Choosing N-representability conditions beyond P, Q and G: 6 electrons in 5 orbitals of [H₃C···H···H]⁻ with H1 1.12 Å from C and 1.48 Å from H6

The reacting complex [H₃C···H···H]⁻, with H1 1.12 Å from C and 1.48 Å from H6, in a straight line. Bond lengths in Å: C–H4 1.08. We keep 6 electrons in 5 localized RHF/def2-SVP orbitals, and freeze the other 6. Filled in the mean field: 1 = σ(C–H4), 2 = σ(H1–C), 3 = s(H6). Empty: 4 = σ*(C–H4), 5 = σ*(H1–C).

H = Σ h_pq E_pq + ½ Σ (pq|rs)(E_pq E_rs − δ_qr E_ps), where E_pq = a_p†a_q + b_p†b_q, and a and b annihilate up and down electrons. Our bounds are for this finite model, defined by these rounded integrals, with h_pq = h_qp, (pq|rs) = (qp|rs) = (rs|pq) and all others zero. Repulsion integrals under 5 were replaced by their mean field. All energies are in millihartree.
h11 = −2308, h22 = −2411, h33 = −1422, h44 = −1478, h55 = −1504, h12 = −147, h13 = 23, h14 = −200, h15 = 71, h23 = −47, h24 = −51, h25 = 42, h34 = 7, h35 = −148, h45 = 15
(11|11) = 684, (11|22) = 411, (11|33) = 183, (11|44) = 624, (11|55) = 380, (22|22) = 684, (22|33) = 275, (22|44) = 433, (22|55) = 612, (33|33) = 499, (33|44) = 186, (33|55) = 331, (44|44) = 623, (44|55) = 400, (55|55) = 618
(12|12) = 19, (14|14) = 149, (15|15) = 15, (23|23) = 8, (24|24) = 23, (25|25) = 142, (35|35) = 42, (45|45) = 18
(11|12) = 15, (11|13) = −5, (11|14) = −9, (11|15) = −14, (11|23) = −19, (11|24) = 27, (11|25) = −84, (11|34) = −9, (11|35) = 45, (22|12) = 26, (22|13) = −8, (22|14) = 96, (22|15) = −22, (22|23) = −7, (22|24) = 6, (22|35) = 74, (33|12) = 6, (33|14) = 17, (33|15) = −7, (33|23) = 17, (33|25) = 55, (33|34) = 12, (33|35) = −61, (33|45) = −8, (44|12) = 9, (44|15) = −9, (44|23) = −21, (44|24) = 17, (44|25) = −93, (44|34) = −8, (44|35) = 48, (55|12) = 18, (55|13) = −7, (55|14) = 88, (55|15) = −16, (55|23) = 7, (55|25) = 48, (55|35) = 60
(12|14) = 8, (12|15) = −15, (12|24) = 17, (12|45) = −14, (14|23) = −8, (14|24) = −7, (14|25) = −36, (14|35) = 14, (15|24) = −14, (15|45) = 14, (23|25) = 30, (24|45) = −17, (25|45) = −5

How cheaply can we bound the energy E of the lowest singlet to within 0.3? The variational 2-RDM (two-electron reduced density matrix) lower bound, or bootstrap, is a semidefinite program. Its unknowns are the one- and two-body moments (expectation values), and it minimizes ⟨H⟩ under conditions that the true state meets. The moments that it finds, the minimizer, need not be those of any state. They can be taken real, and averaged over spin rotations. We start with the sum rules ⟨N⟩ = 6, ⟨E_pq N⟩ = 6⟨E_pq⟩ and ⟨S²⟩ = 0, and with ⟨O†O⟩ ≥ 0 for every O that removes two electrons (the P condition), adds two (Q) or moves one (G). At each step we try further conditions, going on to larger ones, up to a limit, if none gains much. We shortlist them by their results, and from that list keep the cheapest that meets the target, or else the cheapest that gains at least half as much as the best.

For orbital 1, say, α1 = a1†a1, β1 = b1†b1, α1′ = 1 − α1, n1 = E11, m1 = 2 − n1, S1 is its spin, and z1, s1 and d1 project on zero, single and double occupation. A configuration lists the number of electrons in each orbital. The upper bound comes from a truncated configuration-interaction (CI) trial state, here CISD (up to two electrons moved from 22200), at −7020.818. Its main configurations, with their weights rounded down, are 22200 98.4%, 02220 0.73%, 20202 0.60%, 11211 0.10%, 22002 0.05%, 12111 0.02%. We build several such states with the help of full CI, which is affordable here, and pick one with a small error. Full CI also guides the search, by showing how much is left to gain. Numbers are computed in floating point unless they are called proved. Proved bounds are rounded outwards. Unproved energies and gains can be off by 1 in their last digit, as we round them so that they add up. Working uses the printed numbers, an expectation value given without working uses the unrounded moments, and a 0 may be a small number rounded.

Step 1. P, Q and G give −7022.064, which leaves a gap of 1.246. We show a few of the moments, rounded, in units of 10⁻⁵. We mostly pick ones that differ a lot from the trial state's, or that a test below depends on.
moment | meaning | trial state | minimizer
z2 | σ(H1–C) empty | 612 | 684
m1m2 | holes in σ(C–H4) times holes in σ(H1–C) | 119 | 355
n4n5 | electrons in σ*(C–H4) times electrons in σ*(H1–C) | 125 | 428
S2·S4 | spin correlation of σ(H1–C) and σ*(C–H4) | 23 | 30
E41² | a pair from σ(C–H4) to σ*(C–H4) | −17055 | −17845
E52² | a pair from σ(H1–C) to σ*(H1–C) | −15374 | −16123
E12E54 | electrons from σ(H1–C) to σ(C–H4) and from σ*(C–H4) to σ*(H1–C) | 969 | 1177
Against the trial state, the minimizer changes the terms of H that move no electrons by +1.80. Among the others, it saves most on moving a pair from σ(C–H4) to σ*(C–H4) (−1.18), then a pair from σ(H1–C) to σ*(H1–C) (−1.06).
With K = n4 + n5 electrons excited, ⟨K(K − 1)⟩/⟨K⟩ would be 1 for double excitations alone. It is 1.00 in the trial state and 1.21 in the minimizer, whose excitations come in larger bunches.

Erdahl's T1 condition is ⟨O†O + OO†⟩ ≥ 0 for any sum O of products of three annihilators. The three-body terms cancel. T2 is like T1, but for products of a creator followed by two annihilators. The negative eigenvalues of the whole T1 matrix, over spin orbitals, add up to −942 in those units, with most weight on products of the orbitals 245 (17%), 124 (15%), 145 (13%) and 255 (10%). Those of T2 add up to −5881, led by 1†25 (7%), 5†14 (7%), 4†14 (5%) and 2†25 (5%).

To find the numbered tests, we scan thousands of simple inequalities at the minimizer, and pick a few that it breaks, favouring short ones with a large estimated gain.

(1) The spin of σ*(C–H4) can couple to σ(H1–C) only while that holds one electron, and S2·S4 is −¾ in a singlet and ¼ in a triplet. So S2·S4 ≤ ¼ s2.
⟨¼ s2 − S2·S4⟩ = ¼(62) − 30 = −14.5, which is impossible. The trial state gives 8.7.

(2) This tests the amplitude for moving two electrons from σ(H1–C) and σ*(C–H4) to σ(C–H4) and σ*(H1–C) with the T2 operators u = b2†a2a5, v = b2†a1a4 and w = b1†a2a4, writing (u,v) for ⟨u†v + vu†⟩.
(u,u) = ⟨α2β2′α5 + α2′β2α5′⟩ = ⟨½ m2 − z2 + ⅔ S2·S5⟩ = ½(1429) − 684 + ⅔(−36) = 6.5
(v,v) = ⟨α1β2′α4 + α1′β2α4′⟩ = ⟨½ m1 − ¼ m1m2 − ¼ m1n4 + ¼ m2n4 + ⅓ S1·S2 + ⅓ S1·S4 + ⅓ S2·S4⟩ = ½(1731) − ¼(355) − ¼(3387) + ¼(427) + ⅓(−44) + ⅓(−50) + ⅓(30) ≈ 15.4
(w,w) = ⟨β1′α2α4 + β1α2′α4′⟩ = ⟨½ m2 − ¼ m1m2 + ¼ m1n4 − ¼ m2n4 + ⅓ S1·S2 + ⅓ S1·S4 + ⅓ S2·S4⟩ = ½(1429) − ¼(355) + ¼(3387) − ¼(427) + ⅓(−44) + ⅓(−50) + ⅓(30) ≈ 1344
(u,v) = ⟨a2†a5†a4a1⟩ = ⟨⅙ E21E54 − ⅙ E51E24⟩ = ⅙(71) − ⅙(44) = 4.5
(u,w) = ⟨−a5†b1†b2a4⟩ = ⟨−⅓ E12E54 − ⅙ E52E14⟩ = −⅓(1177) − ⅙(−871) ≈ −247
(v,w) = ⟨−a2†b2†b1a1⟩ = ⟨−½ E21²⟩ = −½(371) = −185.5
For O = 4u + 2v + w, (O,O) = 16(6.5) + 4(15.4) + 1344 + 16(4.5) + 8(−247) + 4(−185.5) ≈ −1136, which is impossible. The trial state gives 287. Mixing in 1136/1423 ≈ 80% of the trial state would repair it, so alone it can close at most that much of the gap.

Braces limit O to some orbitals. Three sets in braces give the orbitals for each of O's three factors. Doublet or quartet limits O to that spin. We can ask that a few orbitals have a positive reduced density matrix, with only the electron numbers and spins that the other orbitals can complete. Its higher moments are new unknowns, shared with any other condition on those orbitals.
A condition's cost is its number of Lagrange multipliers: one for an equation or inequality, and r(r + 1)/2 for each spin block with r rows, which makes 1000 for P, Q and G. Its least eigenvalue is that of its matrix at the current minimizer, in the moments' units, with a row for each distinct product of operators. Its gain is the rise in the bound when we add it and solve again. A density matrix has a row for each allowed state. Higher moments are chosen to make the least eigenvalue as large as possible, even where kept conditions share them.
To search for good orbitals for a type of condition, we estimate the gains of many choices, solve with up to three of the most promising, and list the best. Other candidates may just take the orbitals of a numbered test. In all we solve with 15 conditions, and list 7.
condition | cost | least eigenvalue | gain
(2) alone | 1 | – | 0.449
(2) with any coefficients | 6 | −54 | 0.504
density matrix of {2,4} | 15 | −7.5 | 0.022
doublet T2 on {2,5}†{2}{1,4} | 36 | −90 | 0.193
T1 on {1,2,4} | 37 | −23 | 0.068
T2 on {4,5}†{4}{1,2} | 46 | −41 | 0.122
T1 on {1,2}{1,2}{2,4,5} | 58 | −66 | 0.311
We keep (2) alone, and the gap falls to 0.797.

Step 2.
moment | meaning | trial state | minimizer
m1n4 | holes in σ(C–H4) times electrons in σ*(C–H4) | 3115 | 3320
m2n5 | holes in σ(H1–C) times electrons in σ*(H1–C) | 2516 | 2686
m3n4 | holes in s(H6) times electrons in σ*(C–H4) | 26 | 162
n4n5 | electrons in σ*(C–H4) times electrons in σ*(H1–C) | 125 | 357
E41² | a pair from σ(C–H4) to σ*(C–H4) | −17055 | −17503

The negative eigenvalues of T1 add up to −641, led by 145 (12%), 245 (10%), 345 (10%) and 144 (10%). Those of T2 add up to −4307, led by 5†14 (6%), 2†34 (5%), 2†14 (5%) and 4†25 (4%).

(3) This tests the amplitude for moving a pair from σ(C–H4) to σ(H1–C) with the T2 operators u = b2†a1a4, v = b2†a2a5 and w = b1†a2a4.
(u,u) = ⟨α1β2′α4 + α1′β2α4′⟩ = ⟨½ m1 − ¼ m1m2 − ¼ m1n4 + ¼ m2n4 + ⅓ S1·S2 + ⅓ S1·S4 + ⅓ S2·S4⟩ = 5
(v,v) = ⟨α2β2′α5 + α2′β2α5′⟩ = ⟨½ m2 − z2 + ⅔ S2·S5⟩ = 53
(w,w) = ⟨β1′α2α4 + β1α2′α4′⟩ = ⟨½ m2 − ¼ m1m2 + ¼ m1n4 − ¼ m2n4 + ⅓ S1·S2 + ⅓ S1·S4 + ⅓ S2·S4⟩ = 1364
(u,v) = ⟨a2†a5†a4a1⟩ = ⟨⅙ E21E54 − ⅙ E51E24⟩ = 13
(u,w) = ⟨−a2†b2†b1a1⟩ = ⟨−½ E21²⟩ = −174
(v,w) = ⟨−a5†b1†b2a4⟩ = ⟨−⅓ E12E54 − ⅙ E52E14⟩ = −218
For O = 7u + 3v + w, (O,O) = 49(5) + 9(53) + 1364 + 42(13) + 14(−174) + 6(−218) = −1112, which is impossible. The trial state gives 248.

(4) This tests the amplitude for moving a pair from σ(H1–C) to s(H6) with the T1 operators u = a2b2a5, v = a3b3a5 and w = a1b1a5.
(u,u) = ⟨α2β2α5 + α2′β2′α5′⟩ = ⟨½ n5 + z2 − ½ m2n5⟩ = ½(1517) + 643 − ½(2686) = 58.5
(v,v) = ⟨α3β3α5 + α3′β3′α5′⟩ = ⟨½ n5 + z3 − ½ m3n5⟩ = ½(1517) + 66 − ½(308) = 670.5
(w,w) = ⟨α1β1α5 + α1′β1′α5′⟩ = ⟨½ n5 + z1 − ½ m1n5⟩ = ½(1517) + 780 − ½(290) = 1393.5
(u,v) = ⟨a3†b3†b2a2⟩ = ⟨½ E32²⟩ = ½(385) = 192.5
(u,w) = ⟨a2†b2†b1a1⟩ = ⟨½ E21²⟩ = ½(347) = 173.5
(v,w) = ⟨a3†b3†b1a1⟩ = ⟨½ E31²⟩ = ½(−26) = −13
For O = 10u − 3v − w, (O,O) = 100(58.5) + 9(670.5) + 1393.5 − 60(192.5) − 20(173.5) + 6(−13) = −1820, which is impossible. The trial state gives 2091.

We solve with 12 conditions, and list 9.
condition | cost | least eigenvalue | gain
(2) with any coefficients | 6 | −22 | 0.055
(4) with any coefficients | 6 | −17 | 0.013
(3) with any coefficients | 6 | −22 | 0.055
T1 on {1,2,4} | 37 | −14 | 0.023
T2 on {2,4}†{4}{1,5} | 46 | −12 | 0.011
T1 on {5}{1,2,3}{1,2,3} | 51 | −27 | 0.036
T1 on {4}{1,2}{1,2,4,5} | 61 | −33 | 0.028
quartet T2 on {1,2,3,4,5}†{1,5}{4,5} | 120 | −36 | 0.074
T1 on {1,4}{2,4}{1,2,5} | 130 | −35 | 0.126
The last addition has cut the gain of (2) with any coefficients from 0.504 to 0.055. We keep quartet T2 on {1,2,3,4,5}†{1,5}{4,5}, and the gap falls to 0.723.

Step 3. The unit is now 10⁻⁴.
moment | meaning | trial state | minimizer
d5 | σ*(H1–C) doubly occupied | 66 | 71
n4 | electrons in σ*(C–H4) | 166 | 178
m1n4 | holes in σ(C–H4) times electrons in σ*(C–H4) | 311 | 332
n4n5 | electrons in σ*(C–H4) times electrons in σ*(H1–C) | 13 | 31
E41² | a pair from σ(C–H4) to σ*(C–H4) | −1706 | −1754

The negative eigenvalues of T1 add up to −45, led by 145 (15%), 245 (11%), 345 (10%) and 124 (10%). Those of T2 add up to −340, led by 2†34 (5%), 5†14 (4%), 5†25 (4%) and 4†14 (4%).

(5) This tests the amplitude for moving two electrons from σ(H1–C) and σ*(C–H4) to σ(C–H4) and σ*(H1–C) with the T2 operators u = b5†a2a5, v = b3†a2a3, w = b5†a1a4 and x = b4†a1a5.
(u,u) = ⟨α2α5β5′ + α2′α5′β5⟩ = ⟨½ n5 − d5 + ⅔ S2·S5⟩ = 3
(v,v) = ⟨α2α3β3′ + α2′α3′β3⟩ = ⟨½ m3 − z3 + ⅔ S2·S3⟩ = 2
(w,w) = ⟨α1α4β5′ + α1′α4′β5⟩ = ⟨½ n4 − ¼ m1n4 + ¼ m1n5 − ¼ n4n5 + ⅓ S1·S4 + ⅓ S1·S5 + ⅓ S4·S5⟩ = 3
(x,x) = ⟨α1β4′α5 + α1′β4α5′⟩ = ⟨½ n5 + ¼ m1n4 − ¼ m1n5 − ¼ n4n5 + ⅓ S1·S4 + ⅓ S1·S5 + ⅓ S4·S5⟩ = 142
(u,v) = ⟨−a3†b5†b3a5⟩ = ⟨⅔ S3·S5⟩ = −2
(u,w) = ⟨a2†a5†a4a1⟩ = ⟨⅙ E21E54 − ⅙ E51E24⟩ = 1
(u,x) = ⟨−a1†b5†b4a2⟩ = ⟨−⅓ E12E54 − ⅙ E52E14⟩ = −20
(v,w) = 0
(v,x) = 0
(w,x) = ⟨−a5†b5†b4a4⟩ = ⟨−½ E54²⟩ = −14
For O = 6u + 3v + 2w + x, (O,O) = 36(3) + 9(2) + 4(3) + 142 + 36(−2) + 24(1) + 12(−20) + 12(0) + 6(0) + 4(−14) = −64, which is impossible. The trial state gives 26. So alone it can close at most 64/90 ≈ 71% of the gap.

(6) This tests the amplitude for moving two electrons from σ(H1–C) and σ*(C–H4) to σ(C–H4) and σ*(H1–C) with the T1 operators u = a1a4b5, v = a1b4a5, w = a2a4b4 and x = a3a4b4.
(u,u) = ⟨α1α4β5 + α1′α4′β5′⟩ = ⟨½ m1 − ¼ m1n4 − ¼ m1n5 + ¼ n4n5 + ⅓ S1·S4 − ⅓ S1·S5 − ⅓ S4·S5⟩ = 2
(v,v) = ⟨α1β4α5 + α1′β4′α5′⟩ = ⟨½ m1 − ¼ m1n4 − ¼ m1n5 + ¼ n4n5 − ⅓ S1·S4 + ⅓ S1·S5 − ⅓ S4·S5⟩ = 8
(w,w) = ⟨α2α4β4 + α2′α4′β4′⟩ = ⟨½ m2 + d4 − ½ m2n4⟩ = 140
(x,x) = ⟨α3α4β4 + α3′α4′β4′⟩ = ⟨½ m3 + d4 − ½ m3n4⟩ = 84
(u,v) = ⟨−a4†b5†b4a5⟩ = ⟨⅔ S4·S5⟩ = −3
(u,w) = ⟨a1†b5†b4a2⟩ = ⟨⅓ E12E54 + ⅙ E52E14⟩ = 20
(u,x) = ⟨a1†b5†b4a3⟩ = ⟨⅓ E13E54 + ⅙ E53E14⟩ = −1
(v,w) = ⟨−a1†a5†a4a2⟩ = ⟨−⅙ E12E54 + ⅙ E52E14⟩ = −32
(v,x) = ⟨−a1†a5†a4a3⟩ = ⟨−⅙ E13E54 + ⅙ E53E14⟩ = 11
(w,x) = ⟨−a3†a2 + a3†a2α4 + a3†a2β4⟩ = ⟨−½ E32 + ½ E32n4⟩ = −4
For O = 6u − 6v − 2w + x, (O,O) = 36(2) + 36(8) + 4(140) + 84 − 72(−3) − 24(20) + 12(−1) + 24(−32) − 12(11) − 4(−4) = −156, which is impossible. The trial state gives 24.9.

T2′ extends T2 by letting each of its two squares add its own single annihilators, on any of the same orbitals, to O.
We solve with 16 conditions, and list 8.
condition | cost | least eigenvalue | gain
(5) alone | 1 | – | 0.094
(6) alone | 1 | – | 0.057
(5) with any coefficients | 10 | −1.3 | 0.097
doublet T2 on {5}†{1,2}{4,5} | 36 | −1.2 | 0.016
T2′ on {2,4} | 81 | −0.38 | 0.000
density matrix of {1,2,4} | 91 | −0.27 | 0.107
T2 on {2,3,5}†{5}{1,4} | 99 | −4.8 | 0.132
T1 on {1,4}{2,4}{1,2,5} | 130 | −3.3 | 0.156
The last addition has raised the gain of T1 on {1,4}{2,4}{1,2,5} from 0.126 to 0.156. We keep (5) alone, and the gap falls to 0.629.

Step 4. The unit is now 10⁻⁵.
moment | meaning | trial state | minimizer
n4 | electrons in σ*(C–H4) | 1661 | 1782
m1n4 | holes in σ(C–H4) times electrons in σ*(C–H4) | 3115 | 3297
n4n5 | electrons in σ*(C–H4) times electrons in σ*(H1–C) | 125 | 288
E41² | a pair from σ(C–H4) to σ*(C–H4) | −17055 | −17456
E54m1 | an electron from σ*(C–H4) to σ*(H1–C), times holes in σ(C–H4) | 123 | 234
Against the trial state, the minimizer changes the terms of H that move no electrons by +1.45. Among the others, it saves most on moving a pair from σ(C–H4) to σ*(C–H4) (−0.60), then a pair from σ(H1–C) to σ*(H1–C) (−0.39), then two electrons from σ(C–H4) and σ(H1–C) to σ*(C–H4) and σ*(H1–C) (−0.27).

The negative eigenvalues of T1 add up to −379, led by 145 (14%), 245 (13%), 255 (12%) and 124 (11%). Those of T2 add up to −2568, led by 1†25 (6%), 5†14 (5%), 2†25 (5%) and 2†14 (5%).

(7) This tests the amplitude for moving two electrons from σ(H1–C) and σ*(C–H4) to σ(C–H4) and σ*(H1–C) with the T1 operators u = a1b4a5, v = a1a4b5, w = a2a4b4 and x = a3a4b4.
(u,u) = ⟨α1β4α5 + α1′β4′α5′⟩ = ⟨½ m1 − ¼ m1n4 − ¼ m1n5 + ¼ n4n5 − ⅓ S1·S4 + ⅓ S1·S5 − ⅓ S4·S5⟩ = 91
(v,v) = ⟨α1α4β5 + α1′α4′β5′⟩ = ⟨½ m1 − ¼ m1n4 − ¼ m1n5 + ¼ n4n5 + ⅓ S1·S4 − ⅓ S1·S5 − ⅓ S4·S5⟩ = 36
(w,w) = ⟨α2α4β4 + α2′α4′β4′⟩ = ⟨½ m2 + d4 − ½ m2n4⟩ = 1367
(x,x) = ⟨α3α4β4 + α3′α4′β4′⟩ = ⟨½ m3 + d4 − ½ m3n4⟩ = 857
(u,v) = ⟨−a4†b5†b4a5⟩ = ⟨⅔ S4·S5⟩ = −41
(u,w) = ⟨−a1†a5†a4a2⟩ = ⟨−⅙ E12E54 + ⅙ E52E14⟩ = −326
(u,x) = ⟨−a1†a5†a4a3⟩ = ⟨−⅙ E13E54 + ⅙ E53E14⟩ = 111
(v,w) = ⟨a1†b5†b4a2⟩ = ⟨⅓ E12E54 + ⅙ E52E14⟩ = 211
(v,x) = ⟨a1†b5†b4a3⟩ = ⟨⅓ E13E54 + ⅙ E53E14⟩ = −8
(w,x) = ⟨−a3†a2 + a3†a2α4 + a3†a2β4⟩ = ⟨−½ E32 + ½ E32n4⟩ = −39
For O = 17u − 15v + 6w − 2x, (O,O) = 289(91) + 225(36) + 36(1367) + 4(857) − 510(−41) + 204(−326) − 68(111) − 180(211) + 60(−8) − 24(−39) = −3627, which is impossible. The trial state gives 1222.

(8) This tests the amplitude for moving two electrons from σ(H1–C) and σ*(C–H4) to σ(C–H4) and σ*(H1–C) with the T2 operators u = b4†a1a4, v = b5†a1a4, w = b5†a1a5 and x = b5†a2a4.
(u,u) = ⟨α1α4β4′ + α1′α4′β4⟩ = ⟨½ n4 − d4 + ⅔ S1·S4⟩ = 31
(v,v) = ⟨α1α4β5′ + α1′α4′β5⟩ = ⟨½ n4 − ¼ m1n4 + ¼ m1n5 − ¼ n4n5 + ⅓ S1·S4 + ⅓ S1·S5 + ⅓ S4·S5⟩ = 23
(w,w) = ⟨α1α5β5′ + α1′α5′β5⟩ = ⟨½ n5 − d5 + ⅔ S1·S5⟩ = 84
(x,x) = ⟨α2α4β5′ + α2′α4′β5⟩ = ⟨½ n4 − ¼ m2n4 + ¼ m2n5 − ¼ n4n5 + ⅓ S2·S4 + ⅓ S2·S5 + ⅓ S4·S5⟩ = 1373
(u,v) = ⟨b5†b4α1′ − b5†b4α4⟩ = ⟨−½ n4E54 + ⅓ E54m1 − ⅙ E51E14⟩ = −2
(u,w) = ⟨−a4†b5†b4a5⟩ = ⟨⅔ S4·S5⟩ = −41
(u,x) = ⟨−a1†b5†b4a2⟩ = ⟨−⅓ E12E54 − ⅙ E52E14⟩ = −211
(v,w) = ⟨a5†a4 − a5†a4α1′ − a5†a4β5⟩ = ⟨½ E54 − ½ E54n5 − ⅙ E54m1 − ⅙ E51E14⟩ = 6
(v,x) = ⟨a2†a1α4 − a2†a1β5⟩ = ⟨⅙ E21n4 − ⅓ E21n5 − ⅙ E41E24 − ⅙ E51E25⟩ = 91
(w,x) = ⟨a1†a5†a4a2⟩ = ⟨⅙ E12E54 − ⅙ E52E14⟩ = 326
For O = 3u − 2v − 2w + x, (O,O) = 9(31) + 4(23) + 4(84) + 1373 − 12(−2) − 12(−41) + 6(−211) + 8(6) − 4(91) − 4(326) = −290, which is impossible. The trial state gives 145.

We solve with 27 conditions, and list 12.
condition | cost | least eigenvalue | gain
(8) with any coefficients | 10 | −16 | 0.018
T1 on {1,2,4} | 37 | −14 | 0.028
T1 on {4}{4,5}{1,2,3} | 51 | −15 | 0.038
T2′ on {1,2} | 81 | 1.9 | 0.000
density matrix of {1,2,4} | 91 | −2.6 | 0.074
T1 on {1,4}{2,4}{1,2,5} | 130 | −23 | 0.085
T1 on {1,2}{1,4}{2,4,5} | 130 | −23 | 0.092
doublet T2 on {2,5}†{1,4}{3,5} | 136 | −14 | 0.017
T2 on {2,5}†{1,4}{1,2,4} | 157 | −8.6 | 0.015
T1 on {1,2,4,5} | 220 | −29 | 0.119
T2 on {2,4,5}†{1,4}{1,2,4} | 345 | −28 | 0.114
doublet T2 on {2,4,5}†{1,2,4}{1,2,4} | 378 | −29 | 0.061
We keep the density matrix of {1,2,4}, and the gap falls to 0.555.

Step 5.
moment | meaning | trial state | minimizer
d5 | σ*(H1–C) doubly occupied | 660 | 683
m2n4 | holes in σ(H1–C) times electrons in σ*(C–H4) | 181 | 328
n4n5 | electrons in σ*(C–H4) times electrons in σ*(H1–C) | 125 | 313
E41² | a pair from σ(C–H4) to σ*(C–H4) | −17055 | −17415
E12E54 | electrons from σ(H1–C) to σ(C–H4) and from σ*(C–H4) to σ*(H1–C) | 969 | 1090

The negative eigenvalues of T1 add up to −337, led by 245 (15%), 124 (13%), 255 (13%) and 145 (11%). Those of T2 add up to −2471, led by 2†25 (6%), 5†14 (6%), 1†25 (5%) and 2†24 (4%).

(9) This tests the amplitude for moving two electrons from σ(H1–C) and σ*(C–H4) to σ(C–H4) and σ*(H1–C) with the T2 operators u = b5†a1a5, v = b3†a1a3, w = b2†a2a4 and x = b5†a2a4.
(u,u) = ⟨α1α5β5′ + α1′α5′β5⟩ = ⟨½ n5 − d5 + ⅔ S1·S5⟩ = 85
(v,v) = ⟨α1α3β3′ + α1′α3′β3⟩ = ⟨½ m3 − z3 + ⅔ S1·S3⟩ = 14
(w,w) = ⟨α2β2′α4 + α2′β2α4′⟩ = ⟨½ m2 − z2 + ⅔ S2·S4⟩ = 74
(x,x) = ⟨α2α4β5′ + α2′α4′β5⟩ = ⟨½ n4 − ¼ m2n4 + ¼ m2n5 − ¼ n4n5 + ⅓ S2·S4 + ⅓ S2·S5 + ⅓ S4·S5⟩ = 1348
(u,v) = ⟨−a3†b5†b3a5⟩ = ⟨⅔ S3·S5⟩ = −17
(u,w) = 0
(u,x) = ⟨a1†a5†a4a2⟩ = ⟨⅙ E12E54 − ⅙ E52E14⟩ = 328
(v,w) = 0
(v,x) = 0
(w,x) = ⟨b5†b2α2′ − b5†b2α4⟩ = ⟨½ E52m2 − ⅓ E52n4 − ⅙ E42E54⟩ = −62
For O = 4u + 3v − w − x, (O,O) = 16(85) + 9(14) + 74 + 1348 + 24(−17) − 8(0) − 8(328) − 6(0) − 6(0) + 2(−62) = −248, which is impossible. The trial state gives 83. So alone it can close at most 248/331 ≈ 75% of the gap.

We solve with 13 conditions, and list 7.
condition | cost | least eigenvalue | gain
(9) alone | 1 | – | 0.057
(9) with any coefficients | 10 | −9.5 | 0.061
T2′ on {1,2} | 81 | 10 | 0.000
T1 on {1,2,4,5} | 220 | −24 | 0.077
T1 on {1,2}{3,5}{1,2,3,4,5} | 336 | −28 | 0.061
T2 on {1,2,4}†{1,4}{2,5} | 378 | −23 | 0.147
doublet T2 on {2,3,4,5}†{1,4}{1,5} | 406 | −35 | 0.102
We keep T1 on {1,2,4,5}, and the gap falls to 0.478.

Step 6.
moment | meaning | trial state | minimizer
d4 | σ*(C–H4) doubly occupied | 767 | 801
z2 | σ(H1–C) empty | 612 | 630
m3n4 | holes in s(H6) times electrons in σ*(C–H4) | 26 | 145
n4n5 | electrons in σ*(C–H4) times electrons in σ*(H1–C) | 125 | 287
E41² | a pair from σ(C–H4) to σ*(C–H4) | −17055 | −17364

The negative eigenvalues of T1 add up to −264, led by 255 (17%), 225 (11%), 245 (11%) and 345 (9%). Those of T2 add up to −2304, led by 2†34 (8%), 3†12 (6%), 3†25 (5%) and 2†25 (5%).

(10) This tests the amplitude for moving two electrons from σ(H1–C) and σ*(C–H4) to σ(C–H4) and σ*(H1–C) with the T2 operators u = b2†a1a2, v = b4†a1a4, w = b2†a2a4 and x = b5†a2a4.
(u,u) = ⟨α1α2β2′ + α1′α2′β2⟩ = ⟨½ m2 − z2 + ⅔ S1·S2⟩ = 8
(v,v) = ⟨α1α4β4′ + α1′α4′β4⟩ = ⟨½ n4 − d4 + ⅔ S1·S4⟩ = 29
(w,w) = ⟨α2β2′α4 + α2′β2α4′⟩ = ⟨½ m2 − z2 + ⅔ S2·S4⟩ = 70
(x,x) = ⟨α2α4β5′ + α2′α4′β5⟩ = ⟨½ n4 − ¼ m2n4 + ¼ m2n5 − ¼ n4n5 + ⅓ S2·S4 + ⅓ S2·S5 + ⅓ S4·S5⟩ = 1361
(u,v) = ⟨−a2†b4†b2a4⟩ = ⟨⅔ S2·S4⟩ = 12
(u,w) = ⟨a4†a1α2′ − a4†a1β2′⟩ = ⟨−⅙ E41m2 + ⅓ E42E21⟩ = −5
(u,x) = ⟨a1†b5†b2a4⟩ = ⟨⅙ E12E54 + ⅓ E52E14⟩ = −120
(v,w) = ⟨−a2†b4†b2a1⟩ = ⟨⅙ E41m2 − ⅓ E42E21⟩ = 5
(v,x) = ⟨−a1†b5†b4a2⟩ = ⟨−⅓ E12E54 − ⅙ E52E14⟩ = −200
(w,x) = ⟨b5†b2α2′ − b5†b2α4⟩ = ⟨½ E52m2 − ⅓ E52n4 − ⅙ E42E54⟩ = −58
For O = 5u + 4v + w + x, (O,O) = 25(8) + 16(29) + 70 + 1361 + 40(12) + 10(−5) + 10(−120) + 8(5) + 8(−200) + 2(−58) = −351, which is impossible. The trial state gives 79. So alone it can close at most 351/430 ≈ 82% of the gap.

We solve with 16 conditions, and list 8.
condition | cost | least eigenvalue | gain
(10) alone | 1 | – | 0.044
density matrix of {2,3,5} | 91 | −1.8 | 0.095
T2 on {2,3,5}†{5}{1,4} | 99 | −17 | 0.031
(10) for every choice of orbitals | 120 | – | 0.044
T1 on {2,3,4,5} | 220 | −17 | 0.076
T2 on {1,2,4}†{1,4}{2,5} | 378 | −16 | 0.093
T1 on {1,2}{2,3,5}{2,3,4,5} | 396 | −18 | 0.080
doublet T2 on {2,3,4,5}†{1,4}{1,5} | 406 | −22 | 0.052
We keep the density matrix of {2,3,5}, and the gap falls to 0.383.

Step 7.
moment | meaning | trial state | minimizer
d4 | σ*(C–H4) doubly occupied | 767 | 796
m3n4 | holes in s(H6) times electrons in σ*(C–H4) | 26 | 76
n4n5 | electrons in σ*(C–H4) times electrons in σ*(H1–C) | 125 | 209
E41² | a pair from σ(C–H4) to σ*(C–H4) | −17055 | −17353
E12E54 | electrons from σ(H1–C) to σ(C–H4) and from σ*(C–H4) to σ*(H1–C) | 969 | 1025
Against the trial state, the minimizer changes the terms of H that move no electrons by +1.03. Among the others, it saves most on moving a pair from σ(C–H4) to σ*(C–H4) (−0.44), then a pair from σ(H1–C) to σ*(H1–C) (−0.38), then two electrons from σ(C–H4) and σ(H1–C) to σ*(C–H4) and σ*(H1–C) (−0.18).

The negative eigenvalues of T1 add up to −112, led by 255 (20%), 245 (14%), 144 (12%) and 145 (9%). Those of T2 add up to −949, led by 1†25 (7%), 2†25 (6%), 2†24 (5%) and 5†14 (5%).

(11) This tests the amplitude for moving two electrons from σ(H1–C) and σ*(C–H4) to σ(C–H4) and σ*(H1–C) with the T2 operators u = b4†a1a4, v = b2†a1a4, w = b5†a2a4 and x = b1†a3a4.
(u,u) = ⟨α1α4β4′ + α1′α4′β4⟩ = ⟨½ n4 − d4 + ⅔ S1·S4⟩ = 28
(v,v) = ⟨α1β2′α4 + α1′β2α4′⟩ = ⟨½ m1 − ¼ m1m2 − ¼ m1n4 + ¼ m2n4 + ⅓ S1·S2 + ⅓ S1·S4 + ⅓ S2·S4⟩ = 18
(w,w) = ⟨α2α4β5′ + α2′α4′β5⟩ = ⟨½ n4 − ¼ m2n4 + ¼ m2n5 − ¼ n4n5 + ⅓ S2·S4 + ⅓ S2·S5 + ⅓ S4·S5⟩ = 1375
(x,x) = ⟨β1′α3α4 + β1α3′α4′⟩ = ⟨½ m3 − ¼ m1m3 + ¼ m1n4 − ¼ m3n4 + ⅓ S1·S3 + ⅓ S1·S4 + ⅓ S3·S4⟩ = 834
(u,v) = ⟨b4†b2α1′ − b4†b2α4⟩ = ⟨−½ E42n4 + ⅓ E42m1 − ⅙ E41E12⟩ = 1
(u,w) = ⟨−a1†b5†b4a2⟩ = ⟨−⅓ E12E54 − ⅙ E52E14⟩ = −197
(u,x) = ⟨−a3†b4†b1a1⟩ = ⟨−½ E31E41⟩ = 40
(v,w) = ⟨−a1†b5†b2a2⟩ = ⟨−½ E12E52⟩ = −15
(v,x) = ⟨−a3†b2†b1a1⟩ = ⟨−½ E21E31⟩ = 27
(w,x) = ⟨−a3†b5†b1a2⟩ = ⟨−⅙ E31E52 − ⅓ E51E32⟩ = −2
For O = 20u + 3v + 3w − x, (O,O) = 400(28) + 9(18) + 9(1375) + 834 + 120(1) + 120(−197) − 40(40) + 18(−15) − 6(27) − 6(−2) = −969, which is impossible. The trial state gives 613. So alone it can close at most 969/1582 ≈ 61% of the gap.

We solve with 20 conditions, and list 11.
condition | cost | least eigenvalue | gain
(11) alone | 1 | – | 0.003
(11) with any coefficients | 10 | −2.3 | 0.004
T1 on {1,2,3} | 37 | 98413 | 0.000
density matrix of {1,2,5} | 91 | −0.53 | 0.032
T2 on {2,5}†{2}{1,4,5} | 99 | −0.64 | 0.000
T2 on {1,2,4}†{1,4}{2,5} | 378 | −6.5 | 0.022
T1 on {4,5}{1,2,4}{1,2,3,4} | 396 | −3.2 | 0.002
T2′ on {2,3,4} | 606 | −0.14 | 0.000
T2 on {1,2,4}†{1,4}{1,2,5} | 681 | −10 | 0.039
quartet T2 on {1,2,4,5}†{1,3,4,5}{2,3,4,5} | 820 | −14 | 0.099
all of T1 | 875 | −14 | 0.079
We keep quartet T2 on {1,2,4,5}†{1,3,4,5}{2,3,4,5}, and the gap falls to 0.284.

These seven additions cost 1344, and meet the target. Leaving out each addition in turn would lose 0.000, 0.000, 0.000, 0.006, 0.000, 0.000 and 0.099. So T1 on {1,2,4,5}, the costliest that the target can spare, could now be dropped, which would save 220 and leave a gap of 0.284. For comparison, P, Q and G would leave 0.309 with all of T1 at a cost of 875, or 0.240 with all of T2′ at a cost of 10455.

For the conditions that we kept, the Lagrange multipliers write H as a constant plus terms with nonnegative expectation values (a sum-of-squares certificate, too long to print). Rounding them and the trial state, checking in exact arithmetic and rounding the result outwards proves −7021.102 ≤ E ≤ −7020.817.
Evaluating the certificate in the trial state shows where the remaining gap is, rounded so as to add up: 0.004 in P, 0.069 in Q, 0.130 in G, 0.037 in the density matrix of {1,2,4} and 0.044 in quartet T2 on {1,2,4,5}†{1,3,4,5}{2,3,4,5}. The other conditions have under 0.001 each. Full CI gives −7021.057, so 0.239 of the gap is the trial state's own error.